Building the Kantorovich potential of four dipoles on 11 sites of a triangular lattice

A finite lattice model has four dipoles, at most one per site. Along two unit vectors at 60°, the sites are A (0,0), B (1,0), C (2,0), D (3,0), E (0,1), F (1,1), G (2,1), H (3,1), J (0,2), K (1,2), L (2,2):

  A B C D
   E F G H
    J K L

The dipolar pair energy 216/r³ is rounded to w = 216, 42, 27, 12, 8, 5, 5 at squared distances r² = 1, 3, 4, 7, 9, 12, 13. The mean occupations are ρ = A 0.2, B 0.4, C 0.5, D 0.3, E 0.3, F 0.5, G 0.5, H 0.2, J 0.4, K 0.4, L 0.3. A plan is a mixture of configurations (lists of occupied sites) with these means, and V is the least mean repulsion of any plan. No quantum state with these occupations has less.

The pair energies are
    B   C   D   E   F   G   H   J   K   L
A 216  27   8 216  42  12   5  27  12   5
B     216  27 216 216  42  12  42  27  12
C         216  42 216 216  42  27  42  27
D              12  42 216 216  12  27  42
E                 216  27   8 216  42  12
F                     216  27 216 216  42
G                         216  42 216 216
H                              12  42 216
J                                 216  27
K                                     216

Given any potential u on the sites, call a configuration's repulsion minus its sum of u its net energy. If c is the lowest of the 330 net energies, averaging gives V ≥ c + Σ u_i ρ_i. Start from the Fermi–Amaldi potential, 3/4 of Σ_{j≠i} w_ij ρ_j, rounded: u = A 159, B 290, C 322, D 243, E 288, F 434, G 389, H 226, J 248, K 323, L 229. The lowest is CEHK, with c = 218 − 322 − 288 − 226 − 323 = −941, so V ≥ −941 + 1221.9 = 280.9.

If every lowest configuration has at most k dipoles in a set S, but ρ(S) > k, raising u on S by δ gains δ(ρ(S) − k), until a fuller configuration ties. Each step scans many sets for an S with a large gain. It lists the configurations that are lowest, then one that ties with them soonest and its present net energy. A site written twice counts double, and is raised by 2δ.
1. S = BCFG has ρ = 1.9 but gets 1 from CEHK. BDFL has 2 there, at 381 − 290 − 243 − 434 − 229 = −815, so δ = 126. Now u = (159, 416, 448, 243, 288, 560, 515, 226, 248, 323, 229), c = −1067, V ≥ 394.3.
2. S = FGK has ρ = 1.4 but gets 1 from BDFL, CEHK. CEGK has 2 there, at 585 − 448 − 288 − 515 − 323 = −989, so δ = 78. Now u = (159, 416, 448, 243, 288, 638, 593, 226, 248, 401, 229), c = −1145, V ≥ 425.5.
3. S = AJ has ρ = 0.6 but gets none from BDFL, CEGK, CEHK. ACGJ has 2 there, at 351 − 159 − 448 − 593 − 248 = −1097, so δ = 48/2 = 24. Now u = (183, 416, 448, 243, 288, 638, 593, 226, 272, 401, 229), c = −1145, V ≥ 439.9.
4. S = CDFGHJKL has ρ = 3.1 but gets 3 from ACGJ, BDFL, BFGJ, CEGK, CEHK. CFHK has 4 there, at 585 − 448 − 638 − 226 − 401 = −1128, so δ = 17. Now u = (183, 416, 465, 260, 288, 655, 610, 243, 289, 418, 246), c = −1196, V ≥ 441.6.
5. S = JKL has ρ = 1.1 but gets 1 from ACGJ, BDFL, BFGJ, CEGK, CEHK, CFHK. BGJL has 2 there, at 381 − 416 − 610 − 289 − 246 = −1180, so δ = 16. Now u = (183, 416, 465, 260, 288, 655, 610, 243, 305, 434, 262), c = −1212, V ≥ 443.2.
6. S = ADEFGHJKL has ρ = 3.1 but gets 3 from ACGJ, BDFL, BFGJ, BGJL, CEGK, CEHK, CFHK. AFGJ has 4 there, at 555 − 183 − 655 − 610 − 305 = −1198, so δ = 14. Now u = (197, 416, 465, 274, 302, 669, 624, 257, 319, 448, 276), c = −1254, V ≥ 444.6.
7. S = DJK has ρ = 1.1 but gets 1 from ACGJ, AFGJ, BDFL, BFGJ, BGJL, CEGK, CEHK, CFHK. BDFK has 2 there, at 555 − 416 − 274 − 669 − 448 = −1252, so δ = 2. Now u = (197, 416, 465, 276, 302, 669, 624, 257, 321, 450, 276), c = −1256, V ≥ 444.8.
8. S = CDEFJJKL has ρ = 3.1 but gets 3 from ACGJ, AFGJ, BDFK, BDFL, BDGJ, BFGJ, BGJL, CEGK, CEHK, CFHK. CFJL has 5 there, at 555 − 465 − 669 − 321 − 276 = −1176, so δ = 80/2 = 40. Now u = (197, 416, 505, 316, 342, 709, 624, 257, 401, 490, 316), c = −1376, V ≥ 448.8.

The lowest configurations can now be mixed into ρ, and such a plan attains the bound:
probability | configuration | repulsion | sum of u
0.2 | BDFL | 27 + 216 + 12 + 42 + 42 + 42 = 381 | 1757
0.15 | CEGK | 42 + 216 + 42 + 27 + 42 + 216 = 585 | 1961
0.15 | CEHK | 42 + 42 + 42 + 8 + 42 + 42 = 218 | 1594
0.1 | ACGJ | 27 + 12 + 27 + 216 + 27 + 42 = 351 | 1727
0.1 | AFGJ | 42 + 12 + 27 + 216 + 216 + 42 = 555 | 1931
0.05 | BDFK | 27 + 216 + 27 + 42 + 27 + 216 = 555 | 1931
0.05 | BDGJ | 27 + 42 + 42 + 216 + 12 + 42 = 381 | 1757
0.05 | BFGJ | 216 + 42 + 42 + 216 + 216 + 42 = 774 | 2150
0.05 | BGJL | 42 + 42 + 12 + 42 + 216 + 27 = 381 | 1757
0.05 | CFHK | 216 + 42 + 42 + 27 + 216 + 42 = 585 | 1961
0.05 | CFJL | 216 + 27 + 27 + 216 + 42 + 27 = 555 | 1931
Hence V = 0.2·381 + 0.15·585 + 0.15·218 + 0.1·351 + 0.1·555 + 0.05·555 + 0.05·381 + 0.05·774 + 0.05·381 + 0.05·585 + 0.05·555 = 448.8, which is 365.96 below the mean field, Σ_{i<j} w_ij ρ_i ρ_j = 814.76. Relative to that 365.96, the gap was 46% initially, 6.4% after step 2, 2.0% after step 4, 1.1% after step 6 and 1.1% after step 7.

Since c doesn't depend on ρ, the same u is a tangent bound for every other density:
charge moved | tangent bound | exact | an optimal plan
0.1 from D to K | 448.8 + 0.1·174 = 466.2 | 466.6 | 0.15 BDFK + 0.15 BGJL + 0.15 CEGK + 0.15 CEHK + 0.1 AFGJ + 0.05 ACFL + 0.05 ACGJ + 0.05 BDFL + 0.05 BFGJ + 0.05 CFHK + 0.05 CFJL
0.1 from H to D | 448.8 + 0.1·59 = 454.7 | 454.7 | 0.2 BDFL + 0.2 CEGK + 0.1 ACGJ + 0.1 AFGJ + 0.1 BDFK + 0.1 BDGJ + 0.1 CEHK + 0.1 CFJL
0.3 from B to H | 448.8 − 0.3·159 = 401.1 | 434 | 0.2 AFGH + 0.2 CEHK + 0.2 DFJL + 0.1 BDGJ + 0.1 CEGK + 0.1 CFHK + 0.1 CGJL
0.5 from C to G | 448.8 + 0.5·119 = 508.3 | 583 | 0.3 BGJL + 0.2 AFGK + 0.2 EFGH + 0.1 BDGK + 0.1 DEGK + 0.1 DFGJ